⁶⁷As in the p3/2–f5/2–p1/2 shell model with pairing and quadrupole forces

⁶⁷As is modelled as five protons and six neutrons outside an inert ⁵⁶Ni core, in the finite basis of the orbits 1p3/2, 0f5/2 and 1p1/2 at ε = 0, 0.8 and 1.1 MeV. They interact only through isovector pairing of time-reversed states, with G = 0.3 MeV (so that a J = 0 pair in one orbit gains (j + ½)G), and the force −0.05 MeV·(r₁r₂/b²)² P₂(cos θ₁₂) between distinct nucleons, for oscillator orbitals of length b. Bound the ground-state energy E, the lowest of 80,115 levels.

After allowing for any numerical error, bounds are rounded outwards (lower ones down, upper ones up). Gaps come from the printed numbers, and each set of other percentages is rounded to sum to 100%, counting any unlisted rest.

Diagonal elements of the interaction V, in MeV:
p3/2–p3/2, J = 0…3: −0.80, −0.04, 0.12, −0.04
p3/2–f5/2, J = 1…4: −0.17, 0.05, 0.10, −0.07 (T = 0) and −0.15, −0.004, 0.15, −0.04 (T = 1)
p3/2–p1/2, J = 1, 2: −0.20, −0.04 (T = 0) and 0.20, 0.04 (T = 1)
f5/2–f5/2, J = 0…5: −1.13, −0.15, −0.02, 0.10, 0.12, −0.08
f5/2–p1/2, J = 2, 3: 0.03, −0.14 (T = 0) and −0.03, 0.14 (T = 1)
p1/2–p1/2, J = 0, 1: −0.30, 0
Between J = 0 pairs in p3/2, f5/2, p1/2, V ≈ [−0.80, −0.78, −0.71; −0.78, −1.13, −0.76; −0.71, −0.76, −0.30].

Average over all determinants of protons (p3/2)⁴ (f5/2)¹, neutrons (p3/2)⁴ (f5/2)². Pair counts times means of the unrounded V, isospin 0 then 1, are 10·(−0.0405) + 18·(−0.0325) for p3/2–p3/2, 6·(−0.0100) + 18·0.0100 for p3/2–f5/2 and (7/6)·(−0.0331) + (11/6)·(−0.0137) for f5/2–f5/2. With Σε = 2.4, this centroid gives E ≤ 1.47.

H is the sum over 55 pairs of V + (ε₁ + ε₂)/10, whose lowest eigenvalues, with their (J, T), are at least −2.190 (0, 1), −0.400 (1, 0), −0.337 (1, 0) and −0.263 (2, 0). So E ≥ 55·(−2.190) ≥ −120.45. By Sasaki's bound one pair state holds at most (11 − 1)/2 = 5 pairs, so filling the multiplets gives E ≥ 15·(−2.190) + 15·(−0.400) + 15·(−0.337) + 10·(−0.263) ≥ −46.54.

Minimizing ⟨H⟩ over two-body density matrices that obey necessary conditions gives a lower bound. Coupled to good angular momentum, the matrix has 63 entries, with ⟨T²⟩ ≥ 3/4. D, Q and G require ⟨O†O⟩ ≥ 0 for O = aa, a†a† and a†a, and T1 and T2 require ⟨O†O + OO†⟩ ≥ 0 for a†a†a† and a†a†a, in blocks labelled by the rank and isospin of O. Where a row's optimum clearly violates a block not yet imposed, one is named.
conditions | blocks, largest size | E ≥ | gap | violated eigenvalue | time
D | 10, 5 | −120.45 | 2652% | G(1, 0): −4.9 | 20 ms
DQ | 20, 5 | −120.39 | 2651% | G(1, 0): −4.5 | 50 ms
DG | 22, 8 | −8.69 | 129% | T1(1/2, 1/2): −0.34 | 50 ms
DQG | 32, 8 | −8.69 | 129% | T1(1/2, 1/2): −0.34 | 70 ms
+T1 | 45, 22 | −6.68 | 84% | T2(5/2, 1/2): −0.12 | 0.2 s
+T2 | 60, 66 | −4.86 | 43% | – | 1 s
From above, Hartree–Fock (0.2 s) gives −0.28 and diagonalization (80,115 states, 8 s) gives −2.96. So −4.86 ≤ E ≤ −2.96 MeV, with the lower bound from the +T2 row, whose own certificate isn't printed. Gaps to that upper bound are shares of 4.43 MeV, the trial state's gain below the centroid.

In the trial state, the DQG certificate's squares make up its gap of 5.73 MeV (G 57%, D 43%). Of its 12 G blocks, these matter most. Listed, from unrounded values, are the lowest eigenvalue at the DQ optimum, the MeV lost if the block is dropped, its squares' value in the trial state, and the main transitions in its leading square (where that is well determined).
block | eigenvalue | loss | value | transitions
(1, 0) | −4.50 | 3.4 | 0.54 | 49% f5/2→f5/2, 39% p3/2→p3/2, 9% f5/2→p3/2
(3, 0) | −4.50 | 2.0 | 0.64 | 52% p1/2→f5/2, 32% f5/2→p1/2, 5% f5/2→f5/2
(2, 0) | −4.50 | 0.91 | 0.51 | 35% p1/2→f5/2, 22% f5/2→p1/2, 17% p1/2→p3/2
(1, 1) | −1.17 | 0.52 | 0.65 | 47% f5/2→p3/2, 21% p1/2→p1/2, 21% f5/2→f5/2
(4, 0) | −4.11 | 0.26 | 0.22 | 67% f5/2→p3/2, 33% p3/2→f5/2
(5, 0) | −3.75 | 0.24 | 0.09 | 100% f5/2→f5/2
(0, 0) | 4.58 | 0.037 | 0.09 | –
(0, 1) | 1.81 | 0.036 | 0.20 | 40% p1/2→p1/2, 35% f5/2→f5/2, 25% p3/2→p3/2

The orbits' occupations (uncertified), and the number of pairs in the fullest J = 0 isotriplet, with I the total spin:
optimum | p3/2 | f5/2 | p1/2 | pairs | ⟨I²⟩
DQ | 4.00 | 5.00 | 2.00 | 55.00 | −542.3
DQG | 4.15 | 5.55 | 1.30 | 4.25 | 0.0
+T1 | 5.04 | 5.02 | 0.94 | 4.11 | 0.0
+T2 | 5.51 | 4.70 | 0.79 | 3.65 | 2.3
Hartree–Fock | 5.45 | 4.86 | 0.69 | 1.61 | 22.2
diagonalization | 5.53 | 4.62 | 0.85 | 3.11 | 3.8

With ⟨H⟩ ≤ −2.96 added, the last rung proves that the lowest state has, on average, 2.82 to 7.66 nucleons in p3/2, 2.12 to 7.39 in f5/2 and 0.00 to 3.05 in p1/2. So p3/2 holds at least 0.34 fewer than the 8 of simple filling.